TE gap above band 1 of a hexagonal photonic crystal of round holes, with plane group p6mm

Light in the plane of an infinite crystal obeys −∇·(∇H/ε) = (2πν)² H, for the field perpendicular to the plane, where ν is 1 over the vacuum wavelength. The cell is spanned by two unit vectors 120° apart. With centres in fractional coordinates, ε = 1 in a disc of radius 0.46 centred at (0, 0); and ε = 6 elsewhere. Bound max ν₁(k) and min ν₂(k) over the Brillouin zone.

Bounds, including that on |k|, are rounded outwards (lower ones down, upper ones up). So are the percentages that bound gap/midgap, which come from the printed bounds on ν.

Wave vectors are listed in the reciprocal basis, so exp(2πi G·r) is periodic for integers G = (h, j), and |G|² = (4/3)[h² + hj + j²]. The discs fill f = π×0.46²/(√3/2) ≈ 0.7676 of the cell. So 1/ε has mean 0.8063 and Fourier coefficients (5/6) × f F S, where F = 2J₁(x)/x at x = 2π|G| × radius, and S is the mean of exp(−2πi G·r) over the centres. These are the first few, with each entry calculated from unrounded values:

G | G² | x | F | S | coefficient
(1, 0) | 4/3 | 3.34 | 0.123 | 1 | 0.0787
(1, 1) | 4 | 5.78 | −0.109 | 1 | −0.0695
(2, 0) | 16/3 | 6.67 | −0.031 | 1 | −0.0197
(2, 1) | 28/3 | 8.83 | 0.059 | 1 | 0.0379
(3, 0) | 12 | 10.01 | 0.008 | 1 | 0.0052
(2, 2) | 16 | 11.56 | −0.040 | 1 | −0.0255
(3, 1) | 52/3 | 12.03 | −0.037 | 1 | −0.0235

Write [g] for a function's matrix in the kept plane waves. Ritz's method, with [1/ε], gives upper bounds. By Cauchy–Schwarz, multiplication by a positive g is at least the operator that is [1/g]⁻¹ on those waves and 0 on the rest. Apply that to g = 1/ε − 1/c, with a constant c > 6. The omitted waves then decouple and see ε = c. So replacing [1/ε] by 1/c + [1/g]⁻¹ gives lower bounds, so long as each omitted wave has |k + G|² ≥ cν².

For example, at k = (1/2, 0) keep the two waves with |k + G|² = 1/3, the next having 1. The better standing wave puts 0.7676 − 0.0944 of its squared gradient in the discs, so ν₁² ≤ (1/3)×(0.6732/1 + 0.3268/6), or ν₁ ≤ 0.493. For ν = 0.307, c ≈ 10.61, and the replacement's smaller eigenvalue is 1/c + 1/(0.6732×1.1041 + 0.3268×13.809) ≈ 0.2845, at least ν²/|k|² ≈ 0.2827. So ν₁ ≥ 0.307 there.

Symmetry and time reversal leave 1/12 of the zone, a triangle with corners Γ = (0, 0), M = (1/2, 0) and K = (1/3, 1/3). There |k| ≤ 0.6667, so c = (least omitted |G| − 0.6667)²/0.88², rounded down, serves up to ν = 0.88. The usual inverse rule, [ε]⁻¹, is the limit c → ∞, which has no such guarantee. Where a coarse search puts the edges:

waves | next G² | c | ν₁ at K | ν₂ at M | ν₂ by the inverse rule | time
19 | 28/3 | 7.36 | [0.359, 0.533] | [0.487, 0.541] | 0.514 | 5 ms
61 | 76/3 | 24.6 | [0.408, 0.489] | [0.519, 0.537] | 0.522 | 9 ms
199 | 76 | 83.7 | [0.414, 0.444] | [0.5244, 0.5334] | 0.525 | 60 ms
595 | 676/3 | 265 | [0.415, 0.430] | [0.5265, 0.5316] | 0.527 | 0.7 s

With 595 waves, the symmetry points and corners have:

k | vacuum ν² | ν₁ | ν₂
Γ | 0, 4/3 (×6) | [0.000, 0.001] | [0.827, 0.842]
M | 1/3 (×2) | [0.374, 0.387] | [0.526, 0.532]
K | 4/9 (×3) | [0.415, 0.430] | [0.578, 0.586]

The quadratic form is convex in k. So on a triangle, the top Ritz value in the centre's lowest state is greatest at a corner, and bounds ν₁ from above. Five triangles give ν₁ ≤ 0.476:

corners | its ν there
Γ, M, (1/6, 1/6) | 0.149, 0.463, 0.262
(1/6, 1/6), (1/3, 1/12), (1/4, 1/4) | 0.264, 0.337, 0.379
(1/4, 1/4), (1/3, 1/12), (1/3, 5/24) | 0.375, 0.339, 0.401
(1/4, 1/4), (1/3, 5/24), K | 0.384, 0.400, 0.458
(1/3, 1/12), M, K | 0.362, 0.407, 0.476

For ν₂, take the lower-bound form, replace it by its tangent in k at the centre, and add a large penalty, of rank one, on its own lowest state there. The least eigenvalue is then at most ν₂², and concave in k, so it's least at a corner. Five triangles give ν₂ ≥ 0.480:

corners | its ν there
Γ, (1/4, 0), (1/6, 1/6) | 0.801, 0.670, 0.658
(1/6, 1/6), M, K | 0.633, 0.480, 0.510
(1/4, 0), (1/3, 1/12), (1/6, 1/6) | 0.673, 0.576, 0.668
(1/4, 0), (3/8, 0), (1/3, 1/12) | 0.670, 0.580, 0.581
(3/8, 0), M, (1/3, 1/12) | 0.579, 0.499, 0.580

Now bisect the worst cell repeatedly, each half keeping its parent's bound if that is better.

triangles | max ν₁ ≤ | min ν₂ ≥ | gap/midgap ≥ | time
1 + 1 | 0.520 | 0.440 | not proved | 0.4 s
5 + 5 | 0.476 | 0.480 | 0.8% | 2.6 s
20 + 20 | 0.431 | 0.525 | 19.6% | 9.7 s
80 + 80 | 0.430 | 0.526 | 20.0% | 36 s

So 0.430 < ν < 0.526 has no TE mode. Conversely ν₁ ≥ 0.415 at K and ν₂ ≤ 0.5316 at M, which encloses both edges and limits the ratio to 24.7%. Before rounding, the cutoff's uncertainty in those two levels makes up nearly all of the enclosures' combined width. Those two Ritz states hold 66% and 7.6% of their electric energy where ε = 6.

TM modes fill this gap: band 2 runs from below 0.395 at K to above 0.57 at Γ.

With 301 waves and other sizes:

radius | max ν₁ | min ν₂
0.385 | [0.326, 0.333] | [0.445, 0.457]
0.435 | [0.373, 0.388] | [0.502, 0.512]
0.485 | [0.484, 0.535] | [0.543, 0.550]